Density-matrix bounds for chlorobenzene (C₆H₅Cl) as the C1–Cl bond stretches, (10e, 10o)

The model geometry is planar C2v, with these bond lengths in Å: C1–Cl 1.73; C1–C2, C1–C6 1.39; C2–C3, C5–C6 1.38; C3–C4, C4–C5 1.38; C2–H1, C6–H5 1.08; C3–H2, C5–H4 1.08; C4–H3 1.08. Angles: C6–C1–C2 121°, C3–C2–C1 119°, H1–C2–C1 120°, H2–C3–C2 119°. From there C1–Cl is set to r = 1.5, 1.73, 2.1, 2.5, 2.9, 3.5 and 4.3 Å, the pieces moving rigidly. At each point H is the Coulomb Hamiltonian of 10 electrons in the 10 natural orbitals of a ¹A₁ CASSCF/6-31G solution, with 24 inner orbitals (13 a₁, 2 b₁, 9 b₂) kept full. This finite model is defined by its integrals in double precision, and its lower bounds say nothing about the continuum.

Orbitals at 1.73 Å (C2v labels; main atomic weights):
1 (a₁): σ(C4–H3); H3 1s 44%, C4 2p 41%
2 (a₁): σ(C1–Cl); Cl 3p 60%, C1 2p 28%
3 (b₁): π(C–C); C1/C2/C6 2p 48%, C3/C5 2p 34%
4 (a₂): π(C2–C3, C5–C6); C2/C6 2p 51%, C3/C5 2p 49%
5 (b₁): π(C–C); C1 2p 34%, C4 2p 32%, C2/C6 2p 17%
6 (b₁): π*(C–C); C1 2p 33%, C4 2p 32%, C2/C6 2p 18%
7 (a₂): π*(C2–C3, C5–C6); C3/C5 2p 51%, C2/C6 2p 49%
8 (b₁): π*(C–C); C3/C5 2p 34%, C2/C6 2p 32%, C4 2p 18%
9 (a₁): σ*(C1–Cl); Cl 3p 37%, C1 2p 36%
10 (a₁): σ*(C4–H3); H3 1s 55%, C4 2p 26%

E(r) is H's lowest singlet eigenvalue, in millihartree (mEh) from −689.496 hartree. The correlation energy will mean its depth below the restricted Hartree–Fock solution of H that is reached from Φ, the closed-shell determinant of these orbitals with most weight in that state. How do the lower bounds hold up along this path, and do MP2 or coupled cluster fall below them?

Energy bounds are rounded outwards (lower ones down, upper ones up), and MP2, CCSD and CCSD(T) energies towards E. The bounds' gaps, and the percentages that follow, come from the printed numbers.

⟨H⟩ is linear in the one- and two-electron density matrices (the moments), so its minimum under conditions that every state obeys is a lower bound, here certified in interval arithmetic. The minimizing moments are called the optimum. With annihilators a, occupations n = a†a and their total N, ⟨B†B⟩ ≥ 0 for any linear combination B of monomials aa (D), a†a† (Q) or a†a (G). For aaa (T1) or a†aa (T2), the three-electron terms cancel in ⟨B†B + BB†⟩ ≥ 0. The moments are spin-invariant, and obey the sum rules ⟨X(N − 10)⟩ = ⟨XS_z⟩ = 0 for X = 1 or a†a.

Full CI gives the trial state Ψ (¹A₁), which is numerically exact, so the gaps below are the lower bounds' own slack.
r | natural occupations | weight of Φ | correlation energy | E ≤
1.5 Å | 1.99 1.98 1.96 1.90 1.90 0.10 0.10 0.04 0.02 0.01 | 0.87 | 110 | −48.732
1.73 Å | 1.98 1.97 1.96 1.90 1.90 0.10 0.10 0.04 0.03 0.02 | 0.86 | 118 | −118.173
2.1 Å | 1.98 1.96 1.93 1.90 1.89 0.11 0.10 0.07 0.04 0.02 | 0.84 | 131 | −110.046
2.5 Å | 1.98 1.96 1.90 1.89 1.83 0.18 0.11 0.10 0.04 0.02 | 0.79 | 149 | −69.447
2.9 Å | 1.98 1.96 1.90 1.89 1.63 0.37 0.11 0.10 0.04 0.02 | 0.71 | 176 | −38.578
3.5 Å | 1.98 1.96 1.90 1.88 1.30 0.70 0.12 0.10 0.04 0.02 | 0.56 | 226 | −19.860
4.3 Å | 1.98 1.96 1.90 1.88 1.08 0.92 0.12 0.10 0.04 0.02 | 0.47 | 273 | −15.535

Lower bounds, with each gap as a share of the correlation energy:
r | DQ | DQG | DQG+T1 | DQG+T1+T2
1.5 Å | −1997 (1771%) | −67.67 (17%) | −53.80 (4.6%) | −49.484 (0.68%)
1.73 Å | −2240 (1798%) | −138.11 (17%) | −123.99 (4.9%) | −119.030 (0.73%)
2.1 Å | −2330 (1695%) | −131.4 (16%) | −117.24 (5.5%) | −111.103 (0.81%)
2.5 Å | −2295 (1494%) | −92.4 (15%) | −77.89 (5.7%) | −70.672 (0.82%)
2.9 Å | −2237 (1249%) | −62.2 (13%) | −47.40 (5.0%) | −39.828 (0.71%)
3.5 Å | −2162 (948%) | −42.4 (10%) | −27.95 (3.6%) | −20.968 (0.49%)
4.3 Å | −2097 (762%) | −37.3 (8.0%) | −22.94 (2.7%) | −16.553 (0.37%)
mean seconds | 0.3 | 0.5 | 1.2 | 10

Next is the DQG optimum, uncertified. An eigenvalue is the least value of a condition's mean square over B with coefficients of norm 1 (– if above −10⁻⁵).
r | DQG gap | largest difference from Ψ's occupations | T1 eigenvalue | T2 eigenvalue | gap closed by T1
1.5 Å | 18.938 | 0.012 | −0.014 | −0.022 | 73%
1.73 Å | 19.937 | 0.012 | −0.015 | −0.024 | 71%
2.1 Å | 21.354 | 0.013 | −0.017 | −0.025 | 66%
2.5 Å | 22.953 | 0.022 | −0.018 | −0.028 | 63%
2.9 Å | 23.622 | 0.026 | −0.018 | −0.031 | 63%
3.5 Å | 22.54 | 0.024 | −0.020 | −0.036 | 64%
4.3 Å | 21.765 | 0.023 | −0.022 | −0.038 | 66%

At 1.73 Å, Ψ has the leading weights |2222200000⟩ 0.862, |2221111000⟩ 0.030, |2220202000⟩ 0.021 (digits are occupations of that point's natural orbitals, in order). The DQG optimum violates T1, for example on orbitals 4 [π(C2–C3, C5–C6)], 5 [π(C–C)], 6 [π*(C–C)], 7 [π*(C2–C3, C5–C6)] and 8 [π*(C–C)]. Take B₁ = a₈↑a₇↑a₆↑ and B₂ = a₈↑a₅↑a₄↑ (braces are anticommutators).
rounded mean of | Ψ | DQG
{B₁†, B₁} = n₆↑n₇↑n₈↑ + (1−n₆↑)(1−n₇↑)(1−n₈↑) = 1 − n₆↑ − n₇↑ − n₈↑ + n₆↑n₇↑ + n₆↑n₈↑ + n₇↑n₈↑ | 0.889 | 0.903
{B₂†, B₂} = n₄↑n₅↑n₈↑ + (1−n₄↑)(1−n₅↑)(1−n₈↑) | 0.013 | 0.002
{B₁†, B₂} = [n₈↑ + (1−n₈↑)]a†₆↑a†₇↑a₅↑a₄↑ = a†₆↑a†₇↑a₅↑a₄↑ | −0.075 | −0.092
In the last column the cross term's size exceeds the Cauchy–Schwarz limit √(0.903×0.002) = 0.042. For B = B₁ + 7B₂, ⟨B†B + BB†⟩ = 0.903 + 49×0.002 − 14×0.092 = −0.287, against 0.476 in Ψ. Alone, this 2×2 block gives E ≥ −137.85, closing 1.3% of the gap.

That optimum also violates T2, for example on orbitals 3 [π(C–C)], 4 [π(C2–C3, C5–C6)] and 6 [π*(C–C)]. For B = a†₄↓a₆↑a₃↑, {B†, B} = n₃↑(1−n₄↓)n₆↑ + (1−n₃↑)n₄↓(1−n₆↑) = n₄↓ − n₃↑n₄↓ + n₃↑n₆↑ − n₄↓n₆↑ has the mean 0.009 in Ψ, but −0.006 in that optimum. Alone, this inequality gives E ≥ −138.00, closing 0.6% of the gap.

At 2.9 Å, where the DQG gap is largest in mEh, Ψ has the leading weights |2222200000⟩ 0.709, |2222020000⟩ 0.153, |2211201100⟩ 0.025. The DQG optimum violates T2, for example on orbitals 3 [π(C2–C3, C5–C6)], 4 [π(C–C)], 7 [π*(C–C)] and 8 [π*(C2–C3, C5–C6)]. Take B₁ = a†₈↓a₈↑a₇↓ and B₂ = a†₄↓a₈↑a₃↓.
rounded mean of | Ψ | DQG
{B₁†, B₁} = n₇↓n₈↑(1−n₈↓) + (1−n₇↓)(1−n₈↑)n₈↓ = n₈↓ + n₇↓n₈↑ − n₇↓n₈↓ − n₈↑n₈↓ | 0.028 | 0.018
{B₂†, B₂} = n₃↓(1−n₄↓)n₈↑ + (1−n₃↓)n₄↓(1−n₈↑) | 0.007 | 0.000
{B₁†, B₂} = [n₈↑ + (1−n₈↑)]a†₄↓a†₇↓a₈↓a₃↓ = a†₄↓a†₇↓a₈↓a₃↓ | 0.006 | 0.013
In the last column B₂ has a mean square of about zero, which by Cauchy–Schwarz leaves no room for such a cross term. For B = B₁ − 2B₂, ⟨B†B + BB†⟩ = 0.018 + 4×0.000 − 4×0.013 = −0.034, against 0.032 in Ψ. Alone, this 2×2 block gives E ≥ −62.0, closing 0.8% of the gap.

That optimum also violates T1, for example on orbitals 5 [σ(C1–Cl)], 6 [σ*(C1–Cl)] and 7 [π*(C–C)]. For B = a₇↑a₆↑a₅↓, {B†, B} = n₅↓n₆↑n₇↑ + (1−n₅↓)(1−n₆↑)(1−n₇↑) = 1 − n₅↓ − n₆↑ − n₇↑ + n₅↓n₆↑ + n₅↓n₇↑ + n₆↑n₇↑ has the mean 0.001 in Ψ, but −0.005 in that optimum. Alone, this inequality gains next to nothing.

At 4.3 Å, Ψ has the leading weights |2222200000⟩ 0.465, |2222020000⟩ 0.394, |2211201100⟩ 0.017. The DQG optimum violates T2, for example on orbitals 3 [π(C2–C3, C5–C6)], 4 [π(C–C)], 7 [π*(C–C)] and 8 [π*(C2–C3, C5–C6)]. Take B₁ = a†₈↓a₈↑a₇↓ and B₂ = a†₄↓a₈↑a₃↓.
rounded mean of | Ψ | DQG
{B₁†, B₁} = n₇↓n₈↑(1−n₈↓) + (1−n₇↓)(1−n₈↑)n₈↓ = n₈↓ + n₇↓n₈↑ − n₇↓n₈↓ − n₈↑n₈↓ | 0.028 | 0.019
{B₂†, B₂} = n₃↓(1−n₄↓)n₈↑ + (1−n₃↓)n₄↓(1−n₈↑) | 0.007 | −0.002
{B₁†, B₂} = [n₈↑ + (1−n₈↑)]a†₄↓a†₇↓a₈↓a₃↓ = a†₄↓a†₇↓a₈↓a₃↓ | −0.006 | −0.014
The last column's −0.002 for B₂ is already impossible, and the cross term makes it worse. For B = B₁ + B₂, ⟨B†B + BB†⟩ = 0.019 − 0.002 − 2×0.014 = −0.011, against 0.023 in Ψ. Alone, this 2×2 block, the better of two tried, gives E ≥ −37.0, closing 1.4% of the gap.

MP2, CCSD (iterated from the CISD amplitudes) and CCSD(T) are floating-point values for the same H, on the restricted Hartree–Fock solution that Φ relaxes to. A value below a lower bound is marked with the first rung that shows it. A ? means that the printed bounds do not decide. Unmarked values lie above E.
r | HOMO–LUMO gap (hartree) | MP2 | CCSD | CCSD(T)
1.5 Å | 0.52 | −7.9 | −47.74 | −48.743 ?
1.73 Å | 0.52 | −74.9 | −117.06 | −118.163
2.1 Å | 0.52 | −61.1 | −108.65 | −109.976
2.5 Å | 0.42 | −11.1 | −67.51 | −69.384
2.9 Å | 0.35 | 34.3 | −36.1 | −39.31 ?
3.5 Å | 0.23 | 75.1 | −17.8 | −26.3 < DQG+T1+T2
4.3 Å | 0.15 | 77.9 | −15.08 | −33.9 < DQG+T1
CCSD(T) is below this H's exact energy at 3.5 Å and 4.3 Å, at 4.3 Å by at least −16.553 − (−33.9) = 17.347 mEh (6.4% of the correlation energy).

One point's lower bound and another's upper bound enclose E(4.3 Å) − E(1.73 Å), which the trial energies put at 102.638.
conditions | at least | at most | width over that
DQG | −37.3 − (−118.173) = 80.873 | −15.535 − (−138.11) = 122.575 | 41%
DQG+T1 | −22.94 − (−118.173) = 95.233 | −15.535 − (−123.99) = 108.455 | 13%
DQG+T1+T2 | −16.553 − (−118.173) = 101.62 | −15.535 − (−119.030) = 103.495 | 1.8%
DQG+T1 proves that 1.73 Å is the lowest of these points in this orbital space, whereas DQG cannot rule out 2.1 Å.